Spin conditions in density-matrix bounds: H₂AlSiH with its H1–Al–Si–H3 dihedral at 40°, (4e, 5o)

The model geometry, chosen for the triplet, is planar Cs, with these bond lengths in Å: Al–Si 2.39; Al–H1 1.59; Al–H2 1.59; Si–H3 1.50. Angles: H1–Al–Si 120°, H2–Al–Si 117°, H3–Si–Al 126°. Dihedral: H1–Al–Si–H3 0°. From there the two halves turn rigidly about Al–Si, until the dihedral H1–Al–Si–H3 is 40°. H is the Coulomb Hamiltonian of 4 electrons in the 5 natural orbitals of a CASSCF/cc-pVDZ solution, averaged equally over triplet and singlet, with 13 inner orbitals kept full. This finite model is defined by its integrals in double precision, and its lower bounds say nothing about the continuum.

Orbitals (main atomic weights; outer means beyond the valence shells):
1: σ(Al–Si); Si 3s 50%, Al 3p 23%
2: on Si; Si 3p 74%, Si 3s 13%
3: Si 3p
4: partly outer
5: outer Si d

The determinant Φ with occupations |21100⟩ and unpaired spins up lies at −532.5165 hartree. E is H's lowest triplet eigenvalue, in millihartree (mEh) from there, and −E will be called the correlation energy. How much does each way of imposing the spin tighten the lower bound, and can the bounds order the triplet and the singlet of this H?

Energy bounds are rounded outwards (lower ones down, upper ones up). The gaps and percentages that follow come from the printed numbers, and are rounded up where marked ≤.

⟨H⟩ is linear in the one- and two-electron density matrices (the moments), so its minimum under conditions that every state obeys is a lower bound, here certified in interval arithmetic. The minimizing moments are called the optimum. With annihilators a, occupations n = a†a and their total N, ⟨B†B⟩ ≥ 0 for any linear combination B of monomials aa (D), a†a† (Q) or a†a (G). For aaa (T1) or a†aa (T2), the three-electron terms cancel in ⟨B†B + BB†⟩ ≥ 0. T2′ is ⟨B†B + CC†⟩ ≥ 0, where C is of type a†aa and B adds single annihilators to it.

Full CI (45 triplet functions) gives a state Ψ with the leading weights |21100⟩ 0.974, |11110⟩ 0.0063, |12001⟩ 0.0031, |10201⟩ 0.0026, |20011⟩ 0.0024, |12010⟩ 0.0020 and occupations 1.975, 0.997, 0.996, 0.018, 0.014. Ψ proves E ≤ −18.685 and is numerically exact, so a lower bound's gap to that is its own slack. The lowest singlet (led by |22000⟩ 0.898, |20200⟩ 0.066) is at most −6.810 and the lowest quintet (led by |11110⟩ 0.938, |11101⟩ 0.055) is at most 385.3.

With only ⟨X(N − 4)⟩ = 0, for X = 1 or a†a, every spin is admitted. ⟨X(S_z − 1)⟩ = 0 admits every S ≥ 1. ⟨S²⟩ = 2 on spin-averaged moments admits mixtures, such as 2/3 singlet and 1/3 quintet (2/3×0 + 1/3×6 = 2). Those trial states give 2/3×(−6.810) + 1/3×385.3 ≈ 123.9, which is above E, so this mixture does no harm. One can also fix ⟨S²⟩ together with any S_z of the triplet. In the top component, S_z = 1, which is Ψ's and has 3 ↑ and 1 ↓ electrons, ⟨S₋S₊⟩ = 2 − 1×2 = 0, so ⟨XS₊⟩ = 0 as well.

Lower bounds on E, with gaps over the correlation energy:
imposed | moments | DQG | DQG+T1 | DQG+T1+T2′ | seconds | ⟨S²⟩ at DQG
no spin | 190 | −28.19 (51%) | −23.61 (26%) | −18.911 (1.2%) | 0.06/0.09/0.4 | 1.63
S², averaged | 190 | −22.57 (21%) | −20.636 (10%) | −18.884 (1.1%) | 0.06/0.09/0.4 | 2.00
S_z = 1 alone | 465 | −18.795 (0.59%) | −18.686 (≤ 0.0054%) | −18.686 (≤ 0.0054%) | 0.2/0.3/1.4 | 2.00
S², S_z = 0 | 465 | −21.20 (13%) | −19.653 (5.2%) | −18.706 (0.11%) | 0.2/0.3/1.9 | 2.00
S², S_z = 1, S₊ | 465 | −18.795 (0.59%) | −18.686 (≤ 0.0054%) | −18.686 (≤ 0.0054%) | 0.2/0.3/1.4 | 2.00

The top component closes 97% of the averaged DQG gap.

Even in the top component, the DQG optimum violates T1, for example on orbitals 1 [σ(Al–Si)], 2 [on Si], 3 [Si 3p], 4 [partly outer] and 5 [outer Si d]. Take B₁ = a₃↑a₂↑a₁↓, B₂ = a₅↑a₃↓a₂↑ and B₃ = a₄↑a₃↓a₂↑ (braces are anticommutators).
rounded mean of | Ψ | DQG
{B₁†, B₁} = n₁↓n₂↑n₃↑ + (1−n₁↓)(1−n₂↑)(1−n₃↑) = 1 − n₁↓ − n₂↑ − n₃↑ + n₁↓n₂↑ + n₁↓n₃↑ + n₂↑n₃↑ | 0.97428 | 0.97393
{B₂†, B₂} = n₂↑n₃↓n₅↑ + (1−n₂↑)(1−n₃↓)(1−n₅↑) | 0.00688 | 0.00679
{B₃†, B₃} = n₂↑n₃↓n₄↑ + (1−n₂↑)(1−n₃↓)(1−n₄↑) | 0.00250 | 0.00240
{B₁†, B₂} = −[n₂↑ + (1−n₂↑)]a†₁↓a†₃↑a₅↑a₃↓ = −a†₁↓a†₃↑a₅↑a₃↓ | 0.01798 | 0.01804
{B₁†, B₃} = −[n₂↑ + (1−n₂↑)]a†₁↓a†₃↑a₄↑a₃↓ = −a†₁↓a†₃↑a₄↑a₃↓ | −0.02802 | −0.02800
{B₂†, B₃} = [n₂↑n₃↓ − (1−n₂↑)(1−n₃↓)]a†₅↑a₄↑ = −(1 − n₂↑ − n₃↓)a†₅↑a₄↑ | 0.00279 | 0.00285
For B = B₁ − 11B₂ + 22B₃, the last column gives ⟨B†B + BB†⟩ = 0.97393 + 121×0.00679 + 484×0.00240 − 22×0.01804 − 44×0.02800 − 484×0.00285 = −0.05116, against 0.03796 in Ψ. Alone, this 3×3 block gives E ≥ −18.785, closing 9.1% of the gap.

With averaged moments, the DQG optimum violates T1, for example on orbitals 1 [σ(Al–Si)], 2 [on Si], 3 [Si 3p] and 4 [partly outer]. Take B₁ = a₃↑a₂↑a₁↓ and B₂ = a₄↑a₂↓a₂↑.
rounded mean of | averaged Ψ | DQG
{B₁†, B₁} = n₁↓n₂↑n₃↑ + (1−n₁↓)(1−n₂↑)(1−n₃↑) = 1 − n₁↓ − n₂↑ − n₃↑ + n₁↓n₂↑ + n₁↓n₃↑ + n₂↑n₃↑ | 0.3266 | 0.3331
{B₂†, B₂} = n₂↑n₂↓n₄↑ + (1−n₂↑)(1−n₂↓)(1−n₄↑) | 0.0072 | 0.0002
{B₁†, B₂} = −[n₂↑ + (1−n₂↑)]a†₁↓a†₃↑a₄↑a₂↓ = −a†₁↓a†₃↑a₄↑a₂↓ | 0.0150 | 0.0177
In the last column the cross term's size exceeds the Cauchy–Schwarz limit √(0.3331×0.0002) = 0.0082. For B = B₁ − 13B₂, ⟨B†B + BB†⟩ = 0.3331 + 169×0.0002 − 26×0.0177 = −0.0933, against 1.1534 in the averaged Ψ.

With averaged moments, the DQG optimum violates T2, for example on orbitals 1 [σ(Al–Si)], 2 [on Si] and 3 [Si 3p]. Take B₁ = a†₃↓a₂↓a₁↑, B₂ = a†₃↑a₂↑a₁↑ and B₃ = a†₃↓a₂↓a₂↑.
rounded mean of | averaged Ψ | DQG
{B₁†, B₁} = n₁↑n₂↓(1−n₃↓) + (1−n₁↑)(1−n₂↓)n₃↓ = n₃↓ + n₁↑n₂↓ − n₁↑n₃↓ − n₂↓n₃↓ | 0.1727 | 0.1700
{B₂†, B₂} = n₁↑n₂↑(1−n₃↑) + (1−n₁↑)(1−n₂↑)n₃↑ | 0.1695 | 0.1660
{B₃†, B₃} = n₂↑n₂↓(1−n₃↓) + (1−n₂↑)(1−n₂↓)n₃↓ | 0.0108 | 0.0018
{B₁†, B₂} = −[n₁↑ + (1−n₁↑)]a†₂↓a†₃↑a₃↓a₂↑ = −a†₂↓a†₃↑a₃↓a₂↑ | −0.1600 | −0.1650
{B₁†, B₃} = [n₂↓(1−n₃↓) − (1−n₂↓)n₃↓]a†₁↑a₂↑ = (n₂↓ − n₃↓)a†₁↑a₂↑ | −0.0048 | −0.0056
{B₂†, B₃} = [n₂↑ + (1−n₂↑)]a†₁↑a†₃↓a₃↑a₂↓ = a†₁↑a†₃↓a₃↑a₂↓ | 0.0010 | 0.0011
For B = B₁ + B₂ + 2B₃, the last column gives ⟨B†B + BB†⟩ = 0.1700 + 0.1660 + 4×0.0018 − 2×0.1650 − 4×0.0056 + 4×0.0011 = −0.0048, against 0.0502 in the averaged Ψ.

The singlet is bounded with averaged moments and ⟨S²⟩ = 0. With the top component's bounds and the two trial energies, that encloses its height above the triplet.
conditions | singlet ≥ | at least | at most
DQG | −10.78 | −10.78 − (−18.685) = 7.905 | −6.810 − (−18.795) = 11.985
DQG+T1 | −7.987 | −7.987 − (−18.685) = 10.698 | −6.810 − (−18.686) = 11.876
DQG+T1+T2′ | −6.843 | −6.843 − (−18.685) = 11.842 | −6.810 − (−18.686) = 11.876
DQG proves that the triplet is the lower of the two in these orbitals, and the last rung pins the splitting to a width of 0.034, or 0.29% of the trial energies' difference.